A parabolic quantum dot with Dresselhaus coupling in a magnetic field

An electron in the continuum plane has H = ½π² + ½r² + 0.75(σ_xπ_x − σ_yπ_y) − 0.25σ_z, with π = p + 0.75(−y, x) for a field B = 1.5, Pauli matrices σ and ħ = m = e = 1. Enclose E, the second level with J = L_z − σ_z/2 = −3/2.

Bounds, including intermediate ones, are rounded outwards (lower ones down, upper ones up). Relative gaps and percentages come from the printed numbers.

The Fock–Darwin frequencies are Ω = √(1 + 0.5625) = 1.25 and Ω ± B/2 = 2 and 0.5. With n₊ and n₋ circular quanta, L_z = n₊ − n₋ and the energy is 1.25 + 2n₊ + ½n₋ − 0.25σ_z. The coupling raises n₊ while turning ↓ to ↑, with the squared element (0.75·2)²(n₊ + 1)/1.25 = 1.8(n₊ + 1), and raises n₋ while turning ↑ to ↓, with 0.1125(n₋ + 1). The sector is a chain with energies aᵢ and bonds bᵢ from i to i + 1:
i | n₊, n₋, spin | aᵢ | bᵢ²
0 | 0, 1, ↑ | 1.5 | 0.225
1 | 0, 2, ↓ | 2.5 | 1.8
2 | 1, 2, ↑ | 4 | 0.3375
3 | 1, 3, ↓ | 5 | 3.6
4 | 2, 3, ↑ | 6.5 | 0.45
5 | 2, 4, ↓ | 7.5 | 5.4
6 | 3, 4, ↑ | 9 | 0.5625
7 | 3, 5, ↓ | 10 | 7.2
8 | 4, 5, ↑ | 11.5 | 0.675
9 | 4, 6, ↓ | 12.5 | 9

Cutting the chain gives upper bounds. For lower bounds, Cauchy–Schwarz trades each bond b of the tail for shifts −w and −b²/w of its two sites. If the tail then stays above ε, there are at most as many levels below ε as negative pivots dᵢ = aᵢ − ε − bᵢ²/dᵢ₊₁.

Keep 4 sites, with w alternating between 0.82 and 0.096 from b₃ on. Site 4 becomes 6.5 − 0.096 − 3.6/0.82 ≥ 2.0137, and site 5 becomes 7.5 − 0.82 − 0.45/0.096 ≥ 1.9925. Every two sites these rise by 0.30 and 1.3. At ε = 1.9897:
  d₃ = 3.0103 − 0.82 ≈ 2.1903
  d₂ = 2.0103 − 0.3375/2.1903 ≈ 1.856212
  d₁ = 0.5103 − 1.8/1.856212 ≈ −0.459417
  d₀ = −0.4897 + 0.225/0.459417 ≈ 0.000051
With one negative pivot, E ≥ 1.9897. The plain cut at ε = 1.9985 has
  d₃ = 3.0015
  d₂ = 2.0015 − 0.3375/3.0015 ≈ 1.889056222
  d₁ = 0.5015 − 1.8/1.889056222 ≈ −0.45135676
  d₀ = −0.4985 + 0.225/0.45135676 ≈ −0.0000030
With two negative pivots, E ≤ 1.9985.

Keep 8 sites, with w alternating between 0.77 and 0.07 from b₇ on. Site 8 becomes 11.5 − 0.07 − 7.2/0.77 ≥ 2.079350649, and site 9 becomes 12.5 − 0.77 − 0.675/0.07 ≥ 2.087142857. Every two sites these rise by 0.16 and 0.89. At ε = 1.989786983:
  d₇ = 8.010213017 − 0.77 ≈ 7.2402
  d₆ = 7.010213017 − 0.5625/7.2402 ≈ 6.932522
  d₅ = 5.510213017 − 5.4/6.932522 ≈ 4.7312757
  d₄ = 4.510213017 − 0.45/4.7312757 ≈ 4.41510125
  d₃ = 3.010213017 − 3.6/4.41510125 ≈ 2.19482968
  d₂ = 2.010213017 − 0.3375/2.19482968 ≈ 1.856442543
  d₁ = 0.510213017 − 1.8/1.856442543 ≈ −0.4593833795
  d₀ = −0.489786983 + 0.225/0.4593833795 ≈ 0.0000000011
With one negative pivot, E ≥ 1.989786983. The plain cut at ε = 1.989787029 has
  d₇ = 8.010212971
  d₆ = 7.010212971 − 0.5625/8.010213 ≈ 6.939990119
  d₅ = 5.510212971 − 5.4/6.939990119 ≈ 4.7321138805
  d₄ = 4.510212971 − 0.45/4.7321138805 ≈ 4.41511804908
  d₃ = 3.010212971 − 3.6/4.41511804908 ≈ 2.19483273428
  d₂ = 2.010212971 − 0.3375/2.19483273428 ≈ 1.8564427110942
  d₁ = 0.510212971 − 1.8/1.8564427110942 ≈ −0.459383337705
  d₀ = −0.489787029 + 0.225/0.459383337705 ≈ −0.00000000032
With two negative pivots, E ≤ 1.989787029.

In exact arithmetic, with gaps relative to the oscillator energy 1.25:
sites | first w | lower | upper | relative gap | seconds
2 | 0.98 | 1.98 | 2.69 | 0.57 | 0.04
3 | 0.16 | 1.988 | 2.022 | 0.027 | 0.04
4 | 0.82 | 1.9897 | 1.9985 | 0.0070 | 0.04
5 | 0.096 | 1.98978 | 1.99004 | 2.1e-4 | 0.04
6 | 0.78 | 1.989786 | 1.989824 | 3.0e-5 | 0.04
8 | 0.77 | 1.989786983 | 1.989787029 | 3.7e-8 | 0.04

The eigenstate's weights on sites 0 to 7 are about 0.3746, 0.3994, 0.2086, 0.0146, 0.0027, 5.4e-5, 6.1e-6 and 6.5e-8 (uncertified). They give ⟨σ_z⟩ ≈ 0.172. Second-order perturbation theory from site 1 gives 2.5 + 0.225/1 − 1.8/1.5 ≈ 1.525, which is below the best lower bound by 37% of 1.25.

The lowest level at six values of J:
J | without the coupling | lower | upper
3/2 | 3.5 | 2.19688 | 2.19689
1/2 | 1.5 | 0.70150 | 0.70151
−1/2 | 1 | 0.78768 | 0.78769
−3/2 | 1.5 | 1.16607 | 1.16608
−5/2 | 2 | 1.57011 | 1.57012
−7/2 | 2.5 | 1.98804 | 1.98805
Of these, J = 1/2 is the lowest. Any other J has n₊ ≥ 2 or n₋ ≥ 4, so its quanta carry at least 2. Completing squares with a share 0.65 of that energy absorbs the coupling, and leaves at least 1.25 + 0.35·2 + min(0.25 − 0.9/0.65, −0.25 − 0.225/0.65) ≥ 0.815, so J = 1/2 is the ground state.